The best order of 7 unequal line charges on a ring

7 classical particles move on a circle of radius 1: 3 of kind A (charge q = 1), 3 of kind B (charge q = 3) and 1 of kind C (charge q = 4). A pair at chord distance r adds −qq′ ln r. Find the order in the ground state, and enclose its energy E₀.

Bounds, including the cost of other orders, are rounded outwards (lower ones down, upper ones up), and the closest rival's energy down and its slack up. Percentages come from the printed bounds.

Clusters first. Each pair is best off diametrically opposite, which gives AA 3 × (−0.69315), AB 9 × (−2.07944), AC 3 × (−2.77259), BB 3 × (−6.23832), BC 3 × (−8.31777). So E₀ ≥ −72.79. The sum of a triple's three such pair energies has the minimum (certified as below) AAA −1.648 (×1), AAB −4.038 (×9), AAC −5.306 (×3), ABB −8.697 (×9), ABC −11.170 (×9), BBB −14.831 (×1), BBC −18.201 (×3). Each pair lies in 5 triples, and dividing the total by 5 gives E₀ ≥ −60.43. The 35 clusters of 4, divided by 10, give −52.30. The 21 clusters of 5, divided by 10, give −46.37.

In a fixed cyclic order a pair's angle θ stays between 0 and 2π, and with r = 2 sin(θ/2) its energy has a second derivative of at least (1/4)qq′. Under shifts δ with Σqδ = 0, the pairs' Taylor terms ½ × (1/4)qq′(δ − δ′)² add up to 2Σqδ², as Σq = 16. So trial angles with net torques G (per radian) bound their whole order by E ≥ E_trial − Σ (1/8)G²/q. Take ABABBAC at 0, 46, 92, 138, 204, 251, 306 degrees. For each later particle, a row gives the distance, the pair energy and the torque on that particle, each calculated from the angles.
A₁ | 0.781, 0.7398, 3.534 | 1.439, −0.3637, 0.483 | 1.867, −1.8733, 0.576 | 1.956, −2.0132, −0.319 | 1.628, −0.4875, −0.357 | 0.908, 0.3861, −3.925
B₂ | 0.781, 0.7398, 3.534 | 1.439, −3.2735, 4.346 | 1.963, −6.0714, 0.875 | 1.953, −2.0075, −0.333 | 1.532, −5.1196, −5.035
A₃ | 0.781, 0.7398, 3.534 | 1.658, −1.517, 1.012 | 1.967, −0.6763, 0.093 | 1.913, −2.5939, −0.611
B₄ | 1.089, −0.7696, 6.929 | 1.668, −1.5345, 0.993 | 1.989, −8.2518, 0.631
B₅ | 0.797, 0.6788, 3.45 | 1.554, −5.2922, 4.859
A₆ | 0.923, 0.3183, 3.842
particle | G | slack
A₁ | 0.008 | 8.00×10⁻⁶
B₂ | 0.147 | 0.000900
A₃ | −0.011 | 1.51×10⁻⁵
B₄ | −0.097 | 0.000392
B₅ | 0.188 | 0.00147
A₆ | 0.004 | 2.00×10⁻⁶
C₇ | −0.239 | 0.00179
The rows' pair energies sum to −3.6118 − 15.7322 − 4.0474 − 10.5559 − 4.6134 + 0.3183. The minimum for ABABBAC is therefore in [−38.2470, −38.2423].

trial for ABABBAC | lower | upper | gap/(Σ_pairs qq′)
equal spacing | −39.3 | −37.5 | 1.7%
equilibrium rounded to 5° | −38.302 | −38.207 | 0.090%
equilibrium rounded to 1° | −38.2470 | −38.2423 | 0.0045%
equilibrium rounded to 0.1° | −38.244429 | −38.244402 | 2.6×10⁻⁵%
Here Σ_pairs qq′ = 105. Measured from the final upper bound, the cluster bounds leave 33%, 21%, 13% and 7.7%.

The closest rival, ABABABC, taken at 0, 46, 92, 138, 183, 229, 305, has the torques −0.054, 0.127, −0.007, −0.272, 0.048, 0.066, 0.091, so it can't go below its energy less its slack, −38.2190 − 0.0049 = −38.2239. Certifying all 10 orders (up to rotation and reflection) at their equilibria, in interval arithmetic, took 0.02 s.
rank | order | spacings, each to the nearest degree | E, at least
1 | ABABBAC | 46, 46, 46, 67, 47, 55, 54 | −38.244412
2 | ABABABC | 46, 46, 46, 46, 46, 76, 55 | −38.2211
3 | AABBBAC | 27, 45, 67, 67, 47, 54, 53 | −38.2132
4 | AABBABC | 27, 45, 66, 46, 46, 76, 53 | −38.1935
5 | AABABBC | 27, 45, 46, 46, 67, 76, 53 | −38.1867
6 | AABBACB | 27, 45, 66, 47, 55, 76, 45 | −38.1835
7 | AABACBB | 27, 45, 46, 55, 76, 67, 45 | −38.1767
8 | AABABCB | 27, 44, 46, 46, 76, 76, 45 | −38.1570
9 | AAABBBC | 26, 26, 44, 67, 67, 76, 53 | −38.137
10 | AAABBCB | 26, 26, 44, 67, 77, 76, 45 | −38.101
The first equilibrium's energy is at most −38.244411. So −38.244412 ≤ E₀ ≤ −38.244411, and the ground state is ABABBAC. Any inequivalent order costs at least 0.023 more, about 0.022% of Σ_pairs qq′.